The one-dimensional exponential model of H₃⁺

Two electrons on a continuous line repel by w(r) = exp(−r/2), in atomic units. Fixed nuclei of charges 1, 1 and 1 at x = −4, 0 and 4 attract each with v(x) = −exp(−|x + 4|/2) − exp(−|x|/2) − exp(−|x − 4|/2). E is the lowest singlet, and E′ the lowest triplet. Nuclear repulsion is not included.

Bounds, including those on v, orbital energies and Onsager's cost, are rounded outwards (lower ones down, upper ones up). Gaps come from the printed numbers.

Cutting the line at ±11 with Neumann conditions can only lower E, and v ≥ −0.035 outside. With one or two electrons out there, their repulsion dropped and the rest bounded as below, the energy is at least −0.916 − 0.035 = −0.951 or −2 × 0.035 = −0.070. So a lower bound for |x| < 11 holds on the whole line, up to −0.951.

At the nuclei, v(0) = −exp(−2) − 1 − exp(−2) = −1.271 and v(4) = −exp(−4) − exp(−2) − 1 = −1.154. Inside the cuts, orbitals 1 to 5 have energies of at least −0.916, −0.780, −0.695, −0.405, −0.232. Dropping w gives E ≥ −2 × 0.916 = −1.832.

Onsager: w is positive definite, so the two electrons with countercharges 0.4, 0.6 and 0.4 at −4, 0 and 4 have energy ≥ 0, self-terms included. In place of their repulsion, v becomes −0.6 exp(−|x + 4|/2) − 0.4 exp(−|x|/2) − 0.6 exp(−|x − 4|/2), at a cost of ½(2 + 0.4² + 0.6² + 0.4²)w(0) + 0.48w(4) + 0.16w(8) ≤ 1.408. The new levels inside the cuts give E ≥ −2 × 0.443 − 1.408 = −2.294, worse than dropping w.

A preliminary trial state gives E ≤ −1.58. Bazley's inequality w ≥ P[P(w + c)⁻¹P]⁻¹P − c holds for any projection P and shift c > 0. If P keeps the orbital products with energy under the cutoff −1.58 + c, all others stay at or above −1.58, and a finite matrix gives the bound. For the orbitals (1,1) alone, ⟨w⟩ ≈ 0.465 would become 1/1.830 − 0.2 ≈ 0.346 at c = 0.2. The cutoff −1.38 keeps six singlets and gives −1.588. The final trial state's main configurations in the first eight orbitals have these uncertified weights.
orbitals | energy | in that matrix's lowest state | in the final trial state
(1,1) | −2 × 0.916 = −1.832 | 0.4256 | 0.4229
(1,3) | −0.916 − 0.695 = −1.611 | 0.3370 | 0.3327
(2,2) | −2 × 0.780 = −1.560 | 0.2360 | 0.2408
(3,3) | −2 × 0.695 = −1.390 | 0.0013 | 0.0019
(1,5) | −0.916 − 0.232 = −1.148 | left out | 0.0011
(2,4) | −0.780 − 0.405 = −1.185 | left out | 0.0004
all others | – | 0.0001 | 0.0002

Rayleigh–Ritz with walls at ±11 gives upper bounds, and gaps are relative to w's effect, 0.245.
c | cutoff | Neumann states | lower | upper | gap | time
0.2 | −1.38 | 6 | −1.5874 | −1.5852 | 0.90% | 20 ms
0.7 | −0.88 | 15 | −1.58660 | −1.58646 | 0.057% | 20 ms
1.5 | −0.08 | 43 | −1.586560 | −1.586517 | 0.018% | 30 ms
3 | 1.42 | 109 | −1.586547 | −1.586530 | 0.0069% | 30 ms
Neumann cuts at ±6 give −1.628 inside and −1.344 outside, and walls there give −1.549. Neumann cuts at ±8 give −1.588 inside and −1.073 outside, and walls there give −1.585. Altogether −1.586547 ≤ E ≤ −1.586530.

The same method encloses the other state.
state | bound without w (inside the cuts) | main orbitals and weight | lower | upper | minus E
lowest triplet | −1.696 | (1,2), 87% | −1.5795103 | −1.5795031 | [0.0070197, 0.0070439]

Moving the three nuclei gives:
spacings | nuclear repulsion | that plus E | E′ − E
3, 3 | 2w(3) + w(6) = 0.4960 | [−1.37117, −1.37116] | [0.03349, 0.03351]
3.5, 3.5 | 2w(3.5) + w(7) = 0.3777 | [−1.33335, −1.33333] | [0.01558, 0.01560]
4, 4 | 2w(4) + w(8) = 0.2889862 | [−1.297561, −1.297543] | [0.0070197, 0.0070439]
4.5, 4.5 | 2w(4.5) + w(9) = 0.2219 | [−1.26544, −1.26543] | [0.00308, 0.00310]
5.5, 5.5 | 2w(5.5) + w(11) = 0.1319 | [−1.21606, −1.21605] | [0.00055, 0.00057]
The total rises at each step outwards.